A moment bootstrap for the extended Hubbard model on the triangular tube at n = 1

Spin-½ electrons move on an infinite one-dimensional lattice with sites A, B and C in each cell. Each cell's bonds, with the far end's cell offset in brackets, are of two types:
  α (legs): A–A(1), B–B(1), C–C(1), with t = 1
  β (rungs): A–B, A–C, B–C, with t = 1.5
Each site has four bonds.

  H = Σ_bonds [−t T_ij + V q_i q_j] + Σ_sites (U/2) q_i²,

with T_ij = Σ_σ (c†_iσ c_jσ + h.c.) and q_i = n_i − 1. Here V = 3 and U = 4. There is n = 1 electron per site, and e is the ground-state energy per site. Which families of operators raise the lower bound on e most?

Bounds on e are rounded outwards (lower ones down, upper ones up). Gaps and percentages come from the rounded bounds.

For any operators O_a, the matrix ⟨O_a† O_b⟩ is positive semidefinite. The expectation values (moments) of a ground state averaged over the symmetries of H obey this. So the least energy of all symmetric moments that do, and that have the given density, is a lower bound, which a sum of squares certifies. Sites are named by position, so B1 is site B of cell 1. The equation of motion
  [c↑(A1), H] = −[c↑(A0) + c↑(A2)] + 4(n↓(A1) − ½) c↑(A1) − 1.5 [c↑(B1) + c↑(C1)] + 3 [q(A0) + q(B1) + q(C1) + q(A2)] c↑(A1)
suggests which O to try.

Positive density matrices on single bonds, kept throughout, give e ≥ −7.3852. At that optimum the amplitudes g = ⟨c†_i↑ c_j↑⟩ around a site have Σg² = 4 × 0.4643² ≈ 0.862, above Pauli's limit ⟨n↑⟩(1 − ⟨n↑⟩) = 0.500 × 0.500 ≈ 0.250. Operators are taken from windows: those of radius 0 to 4, counted in bonds, around the sites A0 A1 hold 2, 8, 14, 20 and 26 sites. Taking as O every c_i and c†_i in the largest window gives −5.8642. That optimum has Σg² = 4 × 0.204² ≈ 0.166. The site is empty, spin up, spin down or doubly occupied with probabilities 0.478, 0.022, 0.022 and 0.478, for which Cauchy–Schwarz allows 0.022(√0.478 + √0.478)² ≈ 0.042, so no state has these moments. Adding b_iσ = (2n_i,−σ − 1)c_iσ gives −5.0049. With windows of radius 0, 1, 2, 3 and 4 this bound is −7.3852, −5.0607, −5.0090, −5.0066 and −5.0049.

Upper bounds come from trial states. Uncorrelated sites, filled at random so as to minimize just the on-site terms, have energy 0. A Hartree–Fock state in a doubled cell (densities that differ by up to 1.84 on equivalent sites) gives e ≤ −2.5257. Matrix-product states of bond dimension 16, 40 and 100 give e ≤ −2.5226, −2.5338 and −2.5351. A gap is the distance from a lower bound to −2.5351, relative to the energy 2.5351 gained over the uncorrelated sites.

Each round now tries every remaining family and keeps the best. One-site operators fill the window of radius 2, and the others that of radius 1, which has 11 bonds. Here a pair i, j is a bond; a triple i, j, k is any three connected sites; l is two bonds from i; S is the spin. Adjoints and all spin components are included. The 4-site ρ is the density matrix of the sites A0 B0 C0 A1. A ground state also has ⟨[H, O]⟩ = 0, which is tried for number-conserving O of low degree whose equation needs no new moments. Trials above a size limit were skipped. Each entry is the rise of the rounded lower bound, in percent of the distance 2.4698 from −5.0049 to the upper bound, and 0 stands for anything under 0.05.
family | new moments at first | round 1 | round 2 | round 3 | round 4 | round 5 | round 6
{n_i, n_i², S_i, c†_i c_j} | 104 | 67.6 | 8.9 | 1.1 | 0.7 | 0.6 | kept
{c_i c_i, c_i c_j} | 41 | 13.5 | 0 | 0 | 0 | 0 | 0
q_i c_j | 102 | 72.6 | 12.5 | kept | kept | kept | kept
S_i c_j | 122 | 3.4 | 1.5 | 0.8 | 0.8 | kept | kept
c†_i c_j c_j | 103 | 2.1 | 0.3 | 0.6 | 0.5 | not tried | not tried
q_i q_j | 12 | 0 | 0 | 0 | 0 | 0 | 0.1
S_i b_j | 122 | 3.5 | 0.8 | 0.4 | 0.3 | not tried | not tried
c†_i c_j c_k | 1073 | 0.6 | 1.1 | not tried | not tried | not tried | not tried
q_i q_j c_k | 655 | 39.4 | 3.0 | 2.7 | kept | kept | kept
c_i c_l | 34 | 0 | 0 | 0 | 0 | 0 | 0
S_i c_l | 179 | 0.4 | 0.1 | 0.2 | 0.2 | not tried | not tried
S_i S_l | 41 | 0 | 0 | 0 | 0 | 0 | 0
4-site ρ | 463 | 74.7 | kept | kept | kept | kept | kept
⟨[H, O]⟩ = 0 | 0 | no equations | 0 | 0 | 0.1 | 0 | 0.6
Once {n_i, n_i², S_i, c†_i c_j} is in, the gain from ⟨[H, O]⟩ = 0 grows from 0% to 0.6%. Most of what q_i c_j offered in round 1 is also supplied by 4-site ρ. Most of what {n_i, n_i², S_i, c†_i c_j} offered in round 1 is also supplied by 4-site ρ.

In the ladder each row adds to those above it. The last columns are some uncertified means at one optimum. Sums and limits use their unrounded values.
added | moments | largest matrix | seconds for this solve alone | lower bound | gap | q_i² | T_ij on α | q_i q_j on α | T_ij on β | q_i q_j on β | Σg² | its Cauchy–Schwarz limit
bonds only | 18 | 4 | <0.1 | −7.3852 | 191% | 0.686 | 1.857 | −0.686 | 1.857 | −0.686 | 0.862 | 0.216
c_i | 34 | 26 | <0.1 | −5.8642 | 131% | 0.957 | 0.815 | −0.957 | 0.815 | −0.957 | 0.166 | 0.042
b_i | 66 | 52 | <0.1 | −5.0049 | 97% | 0.853 | 0.622 | −0.853 | 0.647 | −0.853 | 0.101 | 0.125
4-site ρ | 529 | 52 | 1 | −3.1599 | 25% | 0.720 | 1.015 | −0.671 | 0.447 | −0.301 | 0.154 | 0.202
q_i c_j | 611 | 74 | 1 | −2.8517 | 12% | 0.762 | 0.683 | −0.680 | 0.497 | −0.303 | 0.089 | 0.181
q_i q_j c_k | 1193 | 134 | 5 | −2.7855 | 9.9% | 0.758 | 0.656 | −0.671 | 0.495 | −0.297 | 0.084 | 0.183
S_i c_j | 1418 | 156 | 7 | −2.7663 | 9.1% | 0.766 | 0.653 | −0.675 | 0.487 | −0.297 | 0.083 | 0.179
{n_i, n_i², S_i, c†_i c_j} | 1486 | 156 | 7 | −2.7510 | 8.5% | 0.768 | 0.669 | −0.671 | 0.471 | −0.299 | 0.084 | 0.178
⟨[H, O]⟩ = 0 | 1486 | 156 | 8 | −2.7356 | 7.9% | 0.787 | 0.651 | −0.690 | 0.451 | −0.305 | 0.078 | 0.167
A spin with four neighbours has Σ_j S_i·S_j ≥ −1.5. In the row 'b_i', a site holds a spin with probability 0.147, which allows −0.221, yet the sum is −0.253. The later rows respect this to 0.01.

From the bound −2.7356 after round 6, leaving out c_i costs 0.2091; q_i c_j costs 0.1582; 4-site ρ costs 0.1046; q_i q_j c_k costs 0.0475; {n_i, n_i², S_i, c†_i c_j} costs 0.0297; b_i costs 0.0272; ⟨[H, O]⟩ = 0 costs 0.0154; S_i c_j costs 0.0143.

The gap 0.2005 of the best bound splits among the terms of H by the difference of their uncertified means:
term | coefficient per site | mean in the bound | in the best trial state | part of the gap
q_i² | 2 | 0.7874 | 0.8788 | 0.183
T_ij on α bonds | −1 | 0.6513 | 0.4867 | 0.165
q_i q_j on α bonds | 3 | −0.6895 | −0.7966 | −0.321
T_ij on β bonds | −1.5 | 0.4505 | 0.3398 | 0.166
q_i q_j on β bonds | 3 | −0.3049 | −0.3022 | 0.008

Result: −2.7356 ≤ e ≤ −2.5351, a gap of 7.9%.